Cutting a C₁₂H₁₂ hydrocarbon with one pentagon into fragments: lower bounds in the Hubbard model

The molecule is C₁₂H₁₂, with the SMILES C=CC=C1C=CC(=C)C1=CC=C. Its 12 carbons, numbered in that order, have one π orbital each, and the 12 bonds are 1–2–…–8, 9–10–11–12, 4–9 and 7–9. The Hamiltonian is H = −t Σ hᵢⱼ + U Σ nᵢ↑nᵢ↓, where hᵢⱼ = Σσ (c†ᵢσ cⱼσ + h.c.) hops along a bond. Here t = 1 and U = 8, so energies are in units of t.

We bound E₀, the lowest energy of this finite lattice model with 12 π electrons, using interacting pieces of at most six atoms.

Bounds are rounded outwards (lower ones down, upper ones up, after a tiny safety margin that can shift even round values). Gaps and percentages come from the printed numbers.

From above, the best determinant found, which breaks spin symmetry with |n↑ − n↓| up to 0.97, gives −2.721 and a Lanczos vector of spin 0 over 853,776 determinants gives E₀ ≤ −3.872, with a hopping energy of −7.34. For a lower bound, put xᵢ = nᵢ − 1 and qᵢ = xᵢ²/2. Since Σxᵢ = 0, the on-site terms equal 8Σqᵢ, and any multiple μΣxᵢ can be subtracted. If H is cut into pieces, E₀ is at least the sum of their lowest eigenvalues, each taken over all electron numbers N and spins S (Anderson's bound).

Start with the pentagons with linking pieces. A linking piece is a bond that those rings miss, with its neighbours if that makes at most six. Each term is shared equally among those of the six pieces that contain it. Here μ = 0.

piece | how many | N, S | energy ≥
−h₁₂ − (1/2)(h₂₃ + h₃₄) + 8q₁ + 4(q₂ + q₃) + 2q₄ | 1 | 4, 0 | −0.97937
−0.5(h₂₃ + h₃₄ + h₄₅) − (1/3)h₄₉ + 4(q₂ + q₃ + q₅) + 2q₄ + 1.6q₉ | 1 | 5, 1/2 | −0.74037
−0.5(h₄₅ + h₆₇) − (1/3)(h₄₉ + h₇₉) − h₅₆ + 2q₄ + 4(q₅ + q₆) + (8/3)q₇ + 1.6q₉ | 1 | 5, 1/2 | −1.30538
−(1/3)(h₄₉ + h₇₉) − 0.5(h₉,₁₀ + h₁₀,₁₁) + 2q₄ + (8/3)q₇ + 1.6q₉ + 4(q₁₀ + q₁₁) | 1 | 5, 1/2 | −0.66973
−0.5h₆₇ − h₇₈ − (1/3)h₇₉ + 4q₆ + (8/3)q₇ + 8q₈ + 1.6q₉ | 1 | 4, 1 | −0.81559
−0.5(h₉,₁₀ + h₁₀,₁₁) − h₁₁,₁₂ + 1.6q₉ + 4(q₁₀ + q₁₁) + 8q₁₂ | 1 | 4, 0 | −0.99755

So E₀ ≥ −0.97937 − 0.74037 − 1.30538 − 0.66973 − 0.81559 − 0.99755 = −5.50799. The pieces' ground states disagree: ⟨h₃₄⟩ is 0.55 in {2, 3, 4, 5, 9} but 1.10 in {1, 2, 3, 4} (the trial state has 0.73), and ⟨q₆⟩ is 0.016 in {6, 7, 8, 9} but 0.083 in {4, 5, 6, 7, 9} (the trial state has 0.036). Moving a little of a term to the piece where it contributes the higher energy raises the sum.

The next table tunes the shares, then adds a free-electron piece that spans the whole graph (its minimum is −Σ|one-electron levels|), and then lets overlapping pieces trade terms Sᵢ·Sⱼ, xᵢxⱼ and longer hops that cancel in the sum. Each entry has its own tuned μ. A piece that lies inside a larger one is dropped.

pieces | how many | atoms in each | equal | tuned | free piece | trades | gap/hopping energy | seconds
bonds | 12 | 2 | −10.251 | −9.942 | −9.317 | −9.317 | 74% | 2.2
stars (an atom and its neighbours) | 9 | 3–4 | −5.836 | −4.602 | −4.602 | −4.524 | 8.9% | 4.6
connected triples | 15 | 3 | −6.371 | −5.379 | −5.379 | −5.267 | 19% | 7.1
pentagons with linking pieces | 6 | 4–5 | −5.508 | −4.281 | −4.281 | −4.112 | 3.3% | 7.4
connected sets of four | 22 | 4 | −6.410 | −4.427 | −4.427 | −4.218 | 4.7% | 30
bonds with all their neighbours | 9 | 4–6 | −5.611 | −4.256 | −4.256 | −4.073 | 2.7% | 34

For the bonds with all their neighbours, the three steps remove 78%, 0% and 11% of the equal shares' gap.

Here is a whole certificate on the bonds with all their neighbours, with the shares from the column “tuned” rounded. Here μ = 0. A piece's slack is its mean in the trial state less its bound.

piece | copies | N, S | energy ≥ | slack
−(h₁₂ + h₂₃) − 0.39h₃₄ + 8(q₁ + q₂) + 6.65q₃ − 0.2q₄ | 1 | 4, 0 | −0.884 | 0.035
0.02q₃ + 0.01q₄ | 1 | 2, 0 or 2, 1 | −0.001 | 0.002
−0.39h₃₄ − 0.81h₄₅ − 0.31h₄₉ − 0.52h₅₆ + 0.95q₃ + 5.19q₄ + 7.43q₅ + 0.65q₆ − 0.05q₉ | 1 | 5, 1/2 | −0.721 | 0.106
−0.22h₃₄ − 0.19h₄₅ − 0.48h₄₉ − 0.24h₇₉ − 0.34h₉,₁₀ + 0.38q₃ + 3.04q₄ + 0.18q₅ − 0.05q₇ + 4.62q₉ + 0.73q₁₀ | 1 | 6, 0 | −0.496 | 0.094
0.01q₆ | 1 | 1, 1/2 | −0.001 | 0.001
−0.19h₄₉ − 0.16h₆₇ − 0.28h₇₈ − 0.37h₇₉ − 0.24h₉,₁₀ − 0.05q₄ + 0.11q₆ + 2.35q₇ + 2.23q₈ + 3.43q₉ + 0.49q₁₀ | 1 | 6, 0 | −0.414 | 0.055
−0.02(h₄₉ + h₇₉) − 0.03h₉,₁₀ − 0.01h₁₀,₁₁ + 0.01(q₄ + q₇ + q₁₁) + 0.27q₉ + 0.19q₁₀ | 1 | 5, 1/2 | −0.030 | 0.007
−0.48h₅₆ − 0.84h₆₇ − 0.72h₇₈ − 0.37h₇₉ + 0.39q₅ + 7.23q₆ + 5.69q₇ + 5.77q₈ − 0.06q₉ | 1 | 4, 0 or 6, 0 | −0.838 | 0.061
−0.39h₉,₁₀ − 0.99h₁₀,₁₁ − h₁₁,₁₂ − 0.21q₉ + 6.59q₁₀ + 7.99q₁₁ + 8q₁₂ | 1 | 3, 1/2 or 5, 1/2 | −0.883 | 0.034

So E₀ ≥ −0.884 − 0.001 − 0.721 − 0.496 − 0.001 − 0.414 − 0.030 − 0.838 − 0.883 = −4.268. The slacks add up to 0.395, which is this certificate's gap up to rounding, and 27% of that lies in the piece on {3, 4, 5, 6, 9}. The best entry in the table of all the cuts gives −4.073 ≤ E₀ ≤ −3.872.